Using the spin of an open shell in a 2-RDM bound: 7 electrons in 7 orbitals of the radical [NH]=[Al]

The radical AlHN (SMILES [NH]=[Al]). It lies in the xy plane. Bond lengths in Å: N–Al 1.70. We keep 7 electrons in 7 localized ROHF/6-31G* orbitals of the doublet, and freeze the other 14. Filled in the mean field: 1 = σ(N–Al), 2 = pz(N), 3 = s(Al). Half filled: 4 = p(N). Empty: 5 = p(Al), 6 = pz(Al), 7 = σ*(N–Al).

H = Σ h_pq E_pq + ½ Σ (pq|rs)(E_pq E_rs − δ_qr E_ps), where E_pq = a_p†a_q + b_p†b_q, and a and b annihilate up and down electrons. Our bounds are for this finite model, defined by these rounded integrals, with h_pq = h_qp, (pq|rs) = (qp|rs) = (rs|pq) and all others zero. Repulsion integrals under 12 were replaced by their mean field. All energies are in millihartree.
h11 = −3714, h22 = −3041, h33 = −1926, h44 = −3067, h55 = −1791, h66 = −1876, h77 = −1973, h13 = −149, h14 = 40, h15 = 74, h17 = −413, h26 = 373, h34 = 305, h35 = −25, h37 = 210, h45 = 195, h47 = 146, h57 = 29
(11|11) = 735, (11|22) = 579, (11|33) = 262, (11|44) = 586, (11|55) = 289, (11|66) = 314, (11|77) = 414, (22|22) = 576, (22|33) = 235, (22|44) = 532, (22|55) = 257, (22|66) = 297, (22|77) = 352, (33|33) = 353, (33|44) = 238, (33|55) = 307, (33|66) = 302, (33|77) = 290, (44|44) = 609, (44|55) = 264, (44|66) = 283, (44|77) = 351, (55|55) = 310, (55|66) = 275, (55|77) = 281, (66|66) = 308, (66|77) = 288, (77|77) = 328
(12|12) = 93, (14|14) = 93, (17|17) = 69, (24|24) = 29, (26|26) = 53, (27|27) = 18, (34|34) = 23, (35|35) = 64, (36|36) = 59, (37|37) = 38, (45|45) = 23, (47|47) = 24, (56|56) = 16, (57|57) = 23, (67|67) = 23
(11|13) = 22, (11|14) = −14, (11|15) = −20, (11|17) = 138, (11|26) = −103, (11|34) = −70, (11|35) = 16, (11|37) = −51, (11|45) = −60, (11|47) = −44, (11|57) = −12, (22|13) = 13, (22|15) = −18, (22|17) = 99, (22|26) = −112, (22|34) = −64, (22|37) = −42, (22|45) = −56, (22|47) = −41, (33|14) = −24, (33|17) = −13, (33|26) = 20, (33|34) = 20, (33|37) = 12, (33|45) = 12, (33|47) = 20, (44|14) = 21, (44|15) = −26, (44|17) = 103, (44|26) = −105, (44|34) = −76, (44|37) = −36, (44|45) = −74, (44|47) = −47, (55|14) = −15, (55|37) = −15, (66|14) = −15, (66|37) = −16, (77|13) = 13, (77|14) = −28, (77|17) = 38, (77|26) = −23, (77|34) = −17, (77|37) = −19, (77|45) = −12
(12|16) = −24, (12|36) = 18, (12|67) = −28, (13|14) = −18, (14|15) = −15, (14|26) = −12, (14|35) = 14, (14|45) = −16, (14|57) = −17, (17|26) = −45, (17|34) = −21, (17|45) = −26, (17|47) = −22, (23|36) = 15, (26|34) = 22, (26|45) = 26, (26|47) = 19, (27|36) = −13, (34|37) = 17, (34|45) = 15, (35|57) = −19, (36|67) = −18

How cheaply can we narrow the window on the energy E of the lowest doublet, and how much comes from its spin alone? The variational 2-RDM (two-electron reduced density matrix) lower bound, or bootstrap, is a semidefinite program. Its unknowns are the one- and two-body moments (expectation values), and it minimizes ⟨H⟩ under conditions that the true state meets. The moments that it finds, the minimizer, need not be those of any state. They can be taken real, and averaged over spin rotations and the changes of orbitals' signs that leave H unchanged. For an open shell, averaging over rotations makes the program smaller but the bound weaker. We start with the sum rules ⟨N⟩ = 7, ⟨E_pq N⟩ = 7⟨E_pq⟩ and ⟨S²⟩ = ¾, and with ⟨O†O⟩ ≥ 0 for every O that removes two electrons (the P condition), adds two (Q) or moves one (G). Our plan from the start is to take the state with Sz = S in place of the average over rotations. In the first step we compare that with some cheap conditions, and then we set a target for the gap. At each later step we try further conditions, going on to larger ones, up to a limit, if none gains much. We shortlist them by their results, and from that list keep the cheapest that meets the target, or else the cheapest that gains at least half as much as the best.

For orbital 1, say, α1 = a1†a1, β1 = b1†b1, α1′ = 1 − α1, n1 = E11, m1 = 2 − n1, q1 = n1 − 1, S1 is its spin, and z1, s1 and d1 project on zero, single and double occupation. A configuration lists the number of electrons in each orbital. The upper bound comes from a truncated configuration-interaction (CI) trial state, here CISDT (up to three electrons moved from 2221000), at −12132.16. Its main configurations, with their weights rounded down, are 2221000 68.7%, 2212000 11.9%, 2112010 5.7%, 2211100 5.5%, 2201200 1.3%, 2121010 1.2%. We build several such states with the help of full CI, which is affordable here, and pick one with a small error. Full CI also guides the search, by showing how much is left to gain. Numbers are computed in floating point unless they are called proved. Proved bounds are rounded outwards. Unproved energies and gains can be off by 1 in their last digit, as we round them so that they add up. Working uses the printed numbers, an expectation value given without working uses the unrounded moments, and a 0 may be a small number rounded.

Step 1. P, Q and G give −12154.42, which leaves a gap of 22.26. We show a few of the moments, rounded, in units of 10⁻³. We mostly pick ones that differ a lot from the trial state's, or that a test below depends on.
moment | meaning | trial state | minimizer
d6 | pz(Al) doubly occupied | 13 | 37
d7 | σ*(N–Al) doubly occupied | 2 | 10
m2 | holes in pz(N) | 93 | 223
q4 | excess electrons in p(N) | 188 | 283
S2·S4 | spin correlation of pz(N) and p(N) | 0 | 13
S4·S7 | spin correlation of p(N) and σ*(N–Al) | −1 | −4
E53² | a pair from s(Al) to p(Al) | −194 | −291
Against the trial state, the minimizer changes the terms of H that move no electrons by +24.4. Among the others, it saves most on moving a pair from s(Al) to p(Al) (−6.2), then an electron from pz(N) to pz(Al) (−6.1), then a pair from s(Al) to pz(Al) (−5.7).

In this step we search separately for inequalities that involve the total spin, and reserve up to two numbered tests for them, even if other kinds of test promise more. To find the other numbered tests, we scan thousands of simple inequalities and equations at the minimizer, and pick a few that it breaks, favouring short ones with a large estimated gain.

(1) While σ*(N–Al) holds one electron, the other orbitals have spin 0 or 1, to make ½ in all. Then S7·S = ½(S² + S7² − (S − S7)²) is ¾ or −¼. So S7·S ≥ −¼ s7.
⟨S7·S⟩ = ⟨¾ s7 + S1·S7 + S2·S7 + S3·S7 + S4·S7 + S5·S7 + S6·S7⟩ = ¾(10) + (−7) + (−1) + (−3) + (−4) + 0 + (−2) = −9.5
⟨¼ s7 + S7·S⟩ = ¼(10) + (−9.5) = −7, which is impossible. The trial state gives 6.6.

(2) Let T = S2 + S6, the spin of pz(N) and pz(Al), and R = S − T. They must couple to spin ½, so T·S = ½(S² + T² − R²) is 0 if T² = 0, and otherwise has these ranges: T² = ¾, −¼ to ¾; T² = 2, −½ to 1. So T² − T·S ≥ 0.
⟨T·R⟩ = ⟨S1·S2 + S2·S3 + S2·S4 + S2·S5 + S2·S7 + S1·S6 + S3·S6 + S4·S6 + S5·S6 + S6·S7⟩ = 3 + (−8) + 13 + 4 + (−1) + 0 + 15 + (−4) + 8 + (−2) = 28
With T·S = T² + T·R, ⟨T² − T·S⟩ = ⟨−T·R⟩ = −28, which is impossible. The trial state gives 4.7. Mixing in 28/32.7 ≈ 86% of the trial state would repair it, so alone it can close at most that much of the gap.

(3) An odd number of electrons in pz(N) leaves a net spin. With Y = m2 − 1 and T = S2 + 2 S6, Y + 2Tz is odd, so its square is at least 1, and averaging over rotations gives 3Y² + 4T² ≥ 3.
⟨Y²⟩ = ⟨1 − m2 + 2 z2⟩ = 1000 − 223 + 2(13) = 803
⟨T²⟩ = ⟨¾ s2 + 3 s6 + 4 S2·S6⟩ = ¾(197) + 3(67) + 4(−61) ≈ 105
⟨3Y² + 4T² − 3⟩ = 3(803) + 4(105) − 3000 = −171, which is impossible. The trial state gives 64.

Erdahl's T1 condition is ⟨O†O + OO†⟩ ≥ 0 for any sum O of products of three annihilators. The three-body terms cancel. T2 is like T1, but for products of a creator followed by two annihilators. Braces limit O to some orbitals. Three sets in braces give the orbitals for each of O's three factors. Doublet or quartet limits O to that spin.
A condition's cost is its number of Lagrange multipliers: one for an equation or inequality, and r(r + 1)/2 for each spin block with r rows, which makes 3724 for P, Q and G. Its least eigenvalue is that of its matrix at the current minimizer, in the moments' units, with a row for each distinct product of operators. Its gain is the rise in the bound when we add it and solve again.
Instead of averaging over rotations, we can take the member |ψ⟩ of the multiplet with Sz = S. Its up and down moments are then separate unknowns, the sum rules say that N↑ − 4, N↓ − 3 and S₊ = Σ a_p†b_p annihilate it, and each block has one change in Sz instead of one spin.
To search for good orbitals for a type of condition, we estimate the gains of many choices, solve with up to three of the most promising, and list the best. Other candidates may just take the orbitals of a numbered test. In all we solve with 11 conditions, and list 7.
condition | cost | least eigenvalue | gain
(2) alone | 1 | – | 0.57
(1) for every choice of orbitals | 7 | – | 0.08
(3) for every choice of orbitals | 42 | – | 0.31
quartet T2 on {3,5,6}†{2,5,6,7}{4,5,6,7} | 465 | −14 | 1.77
T1 on {2,3,5}{2,5,6}{3,4,6} | 583 | −27 | 4.16
T1 on {2,3,4,5,6} | 875 | −28 | 4.57
P, Q and G for Sz = S | 10675 | – | 9.40
Taking Sz = S gains most in this table, but we put a low cap on the others' cost. Adding all of T1 instead would gain 10.65 at a cost of 6958. As planned, we take Sz = S from now on, and the gap falls to 12.86. We set a target of 3.

Step 2. The unit is now 10⁻⁴.
moment | meaning | trial state | minimizer
m2 | holes in pz(N) | 934 | 1800
m2n6 | holes in pz(N) times electrons in pz(Al) | 1049 | 1609
α2 − β2 | spin density of pz(N) | −127 | 466
α4 − β4 | spin density of p(N) | 7144 | 6587
E62 | an electron from pz(N) to pz(Al) | 2300 | 2283

The negative eigenvalues of the whole T1 matrix, over spin orbitals, add up to −3378 in those units, with most weight on products of the orbitals 356 (8%), 345 (6%), 336 (5%) and 236 (5%). Those of T2 add up to −15544, led by 6†26 (3%), 2†35 (2%), 3†36 (2%) and 4†36 (2%).

(4) In a doublet, the spins of pz(Al) and σ*(N–Al) are correlated equally along every axis, since 3 S6z S7z − S6·S7 has spin 2, which can't couple ½ to ½.
⟨3 S6z S7z − S6·S7⟩ = ⟨½ α6α7 − ½ β6α7 − ½ α6β7 + a6†b7†b6a7 + ½ β6β7⟩ = ½(60) − ½(83) − ½(46) + (−8) + ½(39) = −23, which is impossible.

(5) This tests the amplitude for moving a pair from s(Al) to p(Al) with the T1 operators u = a2b2b6, v = a3b3b6 and w = a5b5b6, writing (u,v) for ⟨u†v + vu†⟩.
(u,u) = ⟨α2β2β6 + α2′β2′β6′⟩ = ⟨β6 + α2′β2′ − α2′β6 − β2′β6⟩ = 552 + 124 − 140 − 532 = 4
(v,v) = ⟨α3β3β6 + α3′β3′β6′⟩ = ⟨β6 + α3′β3′ − α3′β6 − β3′β6⟩ = 552 + 344 − 182 − 414 = 300
(w,w) = ⟨α5β5β6 + α5′β5′β6′⟩ = ⟨1 − α5 − β5 − β6 + α5β5 + α5β6 + β5β6⟩ = 10000 − 735 − 435 − 552 + 216 + 54 + 70 = 8618
(u,v) = ⟨a3†b3†b2a2⟩ = 74
(u,w) = ⟨a5†b5†b2a2⟩ = 220
(v,w) = ⟨a5†b5†b3a3⟩ = −1199
For O = 10u − 5v − w, (O,O) = 100(4) + 25(300) + 8618 − 100(74) − 20(220) + 10(−1199) = −7272, which is impossible. The trial state gives 8818.

T2′ extends T2 by letting each of its two squares add its own single annihilators, on any of the same orbitals, to O. We can ask that a few orbitals have a positive reduced density matrix, with only the electron numbers and spins that the other orbitals can complete. Its higher moments are new unknowns, shared with any other condition on those orbitals. Spin-resolved P, Q and G count only the part of O|ψ⟩ whose spin equals its Sz = M ≥ 0. With O′ = [S₊, O] and O″ = [S₊, O′], its squared norm is ⟨O†O⟩ − ⟨O′†O′⟩/(2M + 2) + ⟨O″†O″⟩/(2(2M + 2)(2M + 3)). The quadrupole sum rules say that all two-body operators of spin 2 have zero expectation in a doublet.
We solve with 23 conditions, and list 12. From a long list like this one we also drop some at random, but never the best of all.
condition | cost | least eigenvalue | gain
(5) with any coefficients | 6 | −58 | 0.16
T1 on {6}{2,3,5}{2,3,5} | 168 | −82 | 0.39
quadrupole sum rules | 231 | – | 0.64
density matrices of {1,3,7}, {2,3,5}, {2,3,6} and {4,5,6} | 928 | – | 1.53
T1 on {3,6}{2,3,5}{2,3,4,6} | 1422 | −111 | 0.91
spin-resolved Q | 1456 | −55 | 0.21
spin-resolved P | 1456 | −93 | 0.18
T1 on {2,3,4,5,6} | 2660 | −143 | 1.57
spin-resolved G | 6076 | −73 | 0.92
T1 on {2,5,6,7}{2,3,4,6,7}{3,4,5,6,7} | 8252 | −165 | 3.17
T1 on {2,3,4,5,6,7} | 8610 | −165 | 3.24
T2′ on {3,4,5,6}†{2,3,6}{2,5,6} | 8790 | −113 | 0.86
We keep T1 on {2,5,6,7}{2,3,4,6,7}{3,4,5,6,7}, and the gap falls to 9.69.

Step 3.
moment | meaning | trial state | minimizer
m2 | holes in pz(N) | 934 | 1596
q4 | excess electrons in p(N) | 1878 | 2305
α2 − β2 | spin density of pz(N) | −127 | 350
α4 − β4 | spin density of p(N) | 7144 | 6661
E71² | a pair from σ(N–Al) to σ*(N–Al) | −543 | −926

The negative eigenvalues of T1 add up to −1118, led by 137 (10%), 127 (8%), 157 (5%) and 167 (5%). Those of T2 add up to −5770, led by 3†17 (3%), 6†17 (2%), 7†37 (2%) and 4†17 (2%).

We solve with 13 conditions, and list 11.
condition | cost | least eigenvalue | gain
quadrupole sum rules | 231 | – | 0.50
density matrix of {1,3,7} | 232 | – | 0.31
density matrices of {1,2,3}, {1,3,7}, {1,4,7} and {1,5,7} | 928 | – | 0.39
spin-resolved P | 1456 | −11 | 0.07
spin-resolved Q | 1456 | −10 | 0.09
T2′ on {1,3,7} | 1896 | −21 | 0.16
spin-resolved G | 6076 | −23 | 0.57
T1 on {2,3,4,5,6,7} | 8610 | −11 | 0.07
T1 on {1,2,3,4,6,7} | 8610 | −39 | 1.04
T2 on {1,2,3,6,7}†{1,7}{2,3,4,6,7} | 21810 | −33 | 1.08
all of T1 | 23016 | −53 | 3.05
The last addition has cut the gain of T1 on {2,3,4,5,6,7} from 3.24 to 0.07. We keep all of T1, and the gap falls to 6.64.

Step 4.
moment | meaning | trial state | minimizer
m2 | holes in pz(N) | 934 | 1409
s4 | p(N) singly occupied | 7936 | 7644
α2 − β2 | spin density of pz(N) | −127 | 161
α4 − β4 | spin density of p(N) | 7144 | 6796
E62 | an electron from pz(N) to pz(Al) | 2300 | 2315
Against the trial state, the minimizer changes the terms of H that move no electrons by +10.0. Among the others, it saves most on moving an electron from pz(N) to pz(Al) (−2.6), then two electrons from σ(N–Al) and pz(N) to pz(Al) and σ*(N–Al) (−1.9), then a pair from s(Al) to p(Al) (−1.7).

The negative eigenvalues of T2 add up to −1479, led by 6†26 (4%), 3†17 (3%), 3†36 (3%) and 3†34 (3%).

A triangle inequality says that the probabilities of an occupation pattern on three spin orbitals and of its opposite have a nonnegative sum.
We solve with 12 conditions, and list 10.
condition | cost | least eigenvalue | gain
quadrupole sum rules | 231 | – | 0.31
density matrix of {1,2,3} | 232 | – | 0.00
density matrices of {1,2,3}, {1,2,4}, {1,2,5} and {1,2,6} | 928 | – | 0.00
spin-resolved P | 1456 | −3.5 | 0.01
spin-resolved Q | 1456 | −2.3 | 0.02
all triangle inequalities | 1456 | 4.7 | 0.00
T2′ on {1,2,3} | 1896 | 16 | 0.00
spin-resolved G | 6076 | −10 | 0.23
T2′ on {1,3,4,5,7} | 36960 | −20 | 0.40
T2 on {1,2,3,4,6,7}†{1,2,3,6,7}{1,2,3,6,7} | 47970 | −13 | 0.21
We keep the quadrupole sum rules, and the gap falls to 6.33.

In one more step we solve with 6 conditions, but the one that we would keep narrows the gap by only 4%. We stop without it.

The bound falls short of the target. All three spin-resolved conditions and the quadrupole sum rules, in place of our additions, would leave 10.92. Leaving out each addition in turn would lose 0.00, 2.86 and 0.31. For comparison, P, Q and G for Sz = S would leave 6.64 with all of T1 at a cost of 23016, or 2.06 with all of T2′ at a cost of 276276.

For the conditions that we kept, the Lagrange multipliers write H as a constant plus terms with nonnegative expectation values (a sum-of-squares certificate, too long to print). Rounding them and the trial state, checking in exact arithmetic and rounding the result outwards proves −12138.50 ≤ E ≤ −12132.16.
Evaluating the certificate in the trial state shows where the remaining gap is, rounded so as to add up: 0.11 in P, 0.44 in Q, 3.68 in G and 2.10 in all of T1. The other conditions have under 0.01 each. Full CI gives −12133.36, so 1.20 of the gap is the trial state's own error.